Bazley's bounds for two electrons on a sphere, with screened Coulomb repulsion

Two electrons on the surface of a sphere in ℝ³ have H = −½(∇₁² + ∇₂²) + V, with V = 8/(0.25r + r³) along the chord r, for unit radius. E is the second level of symmetry ³D°, whose states are functions of r times (x₁y₂ − x₂y₁)(z₁ + z₂) + (x₁z₂ − x₂z₁)(y₁ + y₂).

Bounds are rounded outwards (lower ones down, upper ones up). Gaps and other percentages come from the printed numbers.

Write the state as f(r) times the free state with orbital momenta 1 and 2. On f, H = 4 + K + V, and means ⟨…⟩ have the weight r³(4 − r²)² on [0, 2]. Here Krᵏ = ¼k(k + 8) rᵏ − k(k + 2) rᵏ⁻², so Kr² = −8 + 5r² and Kr⁴ = −24r² + 12r⁴. ⟨Krᵏ⟩ = 0 and ⟨r⟩ = 128/105 give ⟨r²⟩ = 8/5, ⟨r³⟩ = 512/231, ⟨r⁴⟩ = 16/5, ⟨r⁵⟩ = 2048/429, ⟨r⁶⟩ = 256/35, ⟨r⁷⟩ = 8192/715, ⟨r⁸⟩ = 128/7, ⟨r⁹⟩ = 32768/1105 and ⟨r¹¹⟩ = 131072/1615.

K has eigenfunctions f₀ = 1, f₁ = 1 − (5/8)r² and f₂ = 1 − (3/2)r² + (7/16)r⁴, at 0, 5 and 12, and ⟨f₁²⟩ = ⟨1 − (5/4)r² + (25/64)r⁴⟩ = 1 − 2 + 5/4 = 1/4 and ⟨f₂²⟩ = ⟨1 − 3r² + (25/8)r⁴ − (21/16)r⁶ + (49/256)r⁸⟩ = 1 − 24/5 + 10 − 48/5 + 7/2 = 1/10. If P projects on the first n, Schwarz's inequality gives Bazley's V ≥ P(PV⁻¹P)⁻¹P. K plus this smaller operator is an n × n matrix with all other levels untouched, so its levels are lower bounds. V⁻¹ = (0.25r + r³)/8 needs
⟨f₀|0.25r + r³|f₀⟩ = ⟨(1/4)r + r³⟩ = 32/105 + 512/231 = 416/165
⟨f₀|0.25r + r³|f₁⟩ = ⟨(1/4)r + (27/32)r³ − (5/8)r⁵⟩ = 32/105 + 144/77 − 1280/429 = −368/455
⟨f₁|0.25r + r³|f₁⟩ = ⟨(1/4)r + (11/16)r³ − (295/256)r⁵ + (25/64)r⁷⟩ = 32/105 + 32/21 − 2360/429 + 640/143 = 1096/1365
⟨f₀|0.25r + r³|f₂⟩ = ⟨(1/4)r + (5/8)r³ − (89/64)r⁵ + (7/16)r⁷⟩ = 32/105 + 320/231 − 2848/429 + 3584/715 = 64/1001
⟨f₁|0.25r + r³|f₂⟩ = ⟨(1/4)r + (15/32)r³ − (57/32)r⁵ + (669/512)r⁷ − (35/128)r⁹⟩ = 32/105 + 80/77 − 1216/143 + 10704/715 − 1792/221 = −15200/51051
⟨f₂|0.25r + r³|f₂⟩ = ⟨(1/4)r + (1/4)r³ − (71/32)r⁵ + (179/64)r⁷ − (1295/1024)r⁹ + (49/256)r¹¹⟩ = 1666688/4849845.
Normalized, V⁻¹ ≈ [[0.3152, −0.2022, 0.02527], [−0.2022, 0.4015, −0.2354], [0.02527, −0.2354, 0.4296]], which is inverted before rounding.
For n = 2, inverting and adding K gives [[4.688, 2.361], [2.361, 8.680]], with second eigenvalue 6.684 + √(1.996² + 2.361²) ≈ 9.776 < 12, so E − 4 ≥ 9.775.
For n = 3, inverting and adding K gives [[5.450, 3.767, 1.744], [3.767, 11.274, 3.216], [1.744, 3.216, 15.988]], with second eigenvalue 10.631 < 21, so E − 4 ≥ 10.630.

Rayleigh–Ritz in the same functions gives upper bounds. Here are the bounds on E − 4, with gaps relative to V's shift of this level, about 5.64.
n | lower | upper | gap
2 | 9.775 | 17.919 | 144%
3 | 10.630 | 10.641 | 0.20%
4 | 10.6379 | 10.6404 | 0.044%
8 | 10.63904 | 10.63917 | 0.0023%
16 | 10.6391449 | 10.6391477 | 5.0×10⁻⁵%
32 | 10.63914634 | 10.63914684 | 8.9×10⁻⁶%
The last step divides the gap by (5.0×10⁻⁵)/(8.9×10⁻⁶) ≈ 5.6 ≈ 2^2.5, and 80% of the rest is the lower bound's, measured from the middle of the final enclosure. Even functions miss the cusp f′(0)/f(0) = 32/3. Inner projections and Rayleigh–Ritz on 12 powers of r, odd ones included (70 ms), give 10.6391467378 ≤ E − 4 ≤ 10.6391467402. Altogether 14.6391467378 ≤ E ≤ 14.6391467402.